A moment bootstrap for the t–J model on the lonsdaleite lattice at n = 1/2

Spin-½ electrons move on an infinite three-dimensional lattice with sites A, B, C and D in each cell, and the operators c are projected so that no site is doubly occupied. Each cell's bonds, with the far end's cell offset in brackets, are of two types:
  α: A–B, C–D
  β: B–C, C–B(1,0,0), C–B(0,1,0), D–A(0,0,1), D–A(1,0,1), D–A(0,1,1)
Each site has four bonds.

  H = Σ_bonds [−t T_ij + J(S_i·S_j − (1/4) n_i n_j)],

with T_ij = Σ_σ (c†_iσ c_jσ + h.c.), n_i = n_i↑ + n_i↓ and S_i the spin at i. Here t = 1 and J = 1. There are n = 1/2 electrons per site, or 2 per cell, and e is the ground-state energy per site. Which families of operators raise the lower bound on e most?

Bounds on e are rounded outwards (lower ones down, upper ones up), and a tiny safety margin can shift even round values. Gaps and percentages come from the rounded bounds.

For any operators O_a, the matrix ⟨O_a† O_b⟩ is positive semidefinite. The expectation values (moments) of a ground state averaged over the symmetries of H obey this. So the least energy of all symmetric moments that do, and that have the given density, is a lower bound, which a sum of squares certifies. Sites are named by position, so B100 is site B of cell (1,0,0). The equation of motion
  [c↑(A111), H] = −[c↑(D010) + c↑(D100) + c↑(D110) + c↑(B111)] − 0.25 [n(D010) + n(D100) + n(D110) + n(B111)] c↑(A111) + 0.5([S(D010) + S(D100) + S(D110) + S(B111)]·σ c(A111))↑ + 0.5 n(A111) [c↑(D010) + c↑(D100) + c↑(D110) + c↑(B111)] − (S(A111)·σ [c(D010) + c(D100) + c(D110) + c(B111)])↑
suggests which O to try, with σ the Pauli matrices.

Positive density matrices on single bonds, kept throughout, give e ≥ −2.0001. At that optimum the amplitudes g = ⟨c†_i↑ c_j↑⟩ around a site have Σg² = 4 × 0.250² ≈ 0.250, above Pauli's limit ⟨n↑⟩(1 − ⟨n↑⟩) = 0.250 × 0.750 ≈ 0.188. Operators are taken from windows: those of radius 0 to 4, counted in bonds, around the site A000 hold 1, 5, 17, 42 and 86 sites. Taking as O every c_i and c†_i in the largest window gives −1.5828. That optimum has Σg² = 0.142² + 3 × 0.147² ≈ 0.085. The site is empty, spin up or spin down with probabilities 0.500, 0.250 and 0.250, and Cauchy–Schwarz limits Σg² to 0.500 × 0.250 ≈ 0.125. With windows of radius 0, 1, 2, 3 and 4 this bound is −2.0001, −1.7072, −1.6263, −1.5958 and −1.5828.

Upper bounds come from trial states. Uncorrelated sites, filled at random, have energy −0.125. A Fermi sea with one fixed spin direction on each site (a net spin of 0.25 per site) gives e ≤ −0.8985. Separate rods holding 3/4 of the bonds, in matrix-product states of bond dimension 120, give e ≤ −0.9251. A gap is the distance from a lower bound to −0.9251, relative to the energy −0.125 + 0.9251 = 0.8001 gained over the uncorrelated sites.

Each round now tries every remaining family and keeps the best. One-site operators fill the window of radius 3, and the others that of radius 2, which has 16 bonds. Here a pair i, j is a bond; a triple i, j, k is any three connected sites; l is two bonds from i; ñ_i = n_i − 2/3. Adjoints and all spin components are included. The 5-site ρ is the density matrix of the sites B000 C000 D000 B010 B100. Trials above a size limit were skipped. Each entry is the rise of the rounded lower bound, in percent of the distance 0.6577 from −1.5828 to the upper bound, and 0 stands for anything under 0.05.
family | new moments at first | round 1 | round 2 | round 3
{n_i, S_i, c†_i c_j} | 242 | 14.9 | 2.9 | 0.2
c_i c_j | 38 | 0 | 0 | 0
ñ_i c_j | 214 | 9.7 | 3.3 | 0.3
S_i c_j | 273 | 53.4 | kept | kept
S_i S_j | 55 | 0 | 0 | 0
ñ_i ñ_j c_k | 1072 | 0 | not tried | not tried
ñ_i c_l | 722 | 0 | 0 | 0.5
S_i c_l | 1052 | 0.4 | not tried | not tried
S_i S_l | 284 | 0 | 0 | 0
5-site ρ | 133 | 46.7 | 4.6 | kept
Once 5-site ρ is in, the gain from ñ_i c_l grows from 0% to 0.5%. Most of what 5-site ρ offered in round 1 is also supplied by S_i c_j. Most of what {n_i, S_i, c†_i c_j} offered in round 1 is also supplied by S_i c_j.

In the ladder each row adds to those above it. The last columns are some uncertified means at one optimum. Sums and limits use their unrounded values.
added | moments | largest matrix | seconds for this solve alone | lower bound | gap | T_ij on α | S_i·S_j on α | T_ij on β | S_i·S_j on β | n_i n_j on β | Σg² | its Cauchy–Schwarz limit
bonds only | 7 | 2 | <0.1 | −2.0001 | 134% | 1.000 | 0.000 | 1.000 | 0.000 | 0.000 | 0.250 | 0.125
c_i | 87 | 86 | 0.2 | −1.5828 | 82% | 0.569 | −0.162 | 0.588 | −0.155 | 0.206 | 0.085 | 0.125
S_i c_j | 360 | 118 | 0.9 | −1.2318 | 38% | 0.451 | −0.099 | 0.452 | −0.099 | 0.262 | 0.051 | 0.125
5-site ρ | 482 | 118 | 1 | −1.2014 | 35% | 0.484 | −0.065 | 0.483 | −0.066 | 0.207 | 0.058 | 0.125
ñ_i c_l | 1426 | 202 | 12 | −1.1978 | 34% | 0.479 | −0.069 | 0.478 | −0.070 | 0.205 | 0.057 | 0.125

From the bound −1.1978 after round 3, leaving out c_i costs 0.1580; S_i c_j costs 0.0753; 5-site ρ costs 0.0337; ñ_i c_l costs 0.0036.

The gap 0.2727 of the best bound splits among the terms of H by the difference of their uncertified means:
term | coefficient per site | mean in the bound | in the best trial state | part of the gap
T_ij on α bonds | −0.5 | 0.4789 | 0.2032 | 0.138
S_i·S_j on α bonds | 0.5 | −0.0688 | −0.0417 | 0.014
n_i n_j on α bonds | −0.125 | 0.2038 | 0.2395 | −0.004
T_ij on β bonds | −1.5 | 0.4782 | 0.4068 | 0.107
S_i·S_j on β bonds | 1.5 | −0.0696 | −0.0567 | 0.019
n_i n_j on β bonds | −0.375 | 0.2046 | 0.2069 | −0.001

Result: −1.1978 ≤ e ≤ −0.9251, a gap of 34%. The best mean-field energy found, −0.8985, is too high by 0.0266 to 0.2993.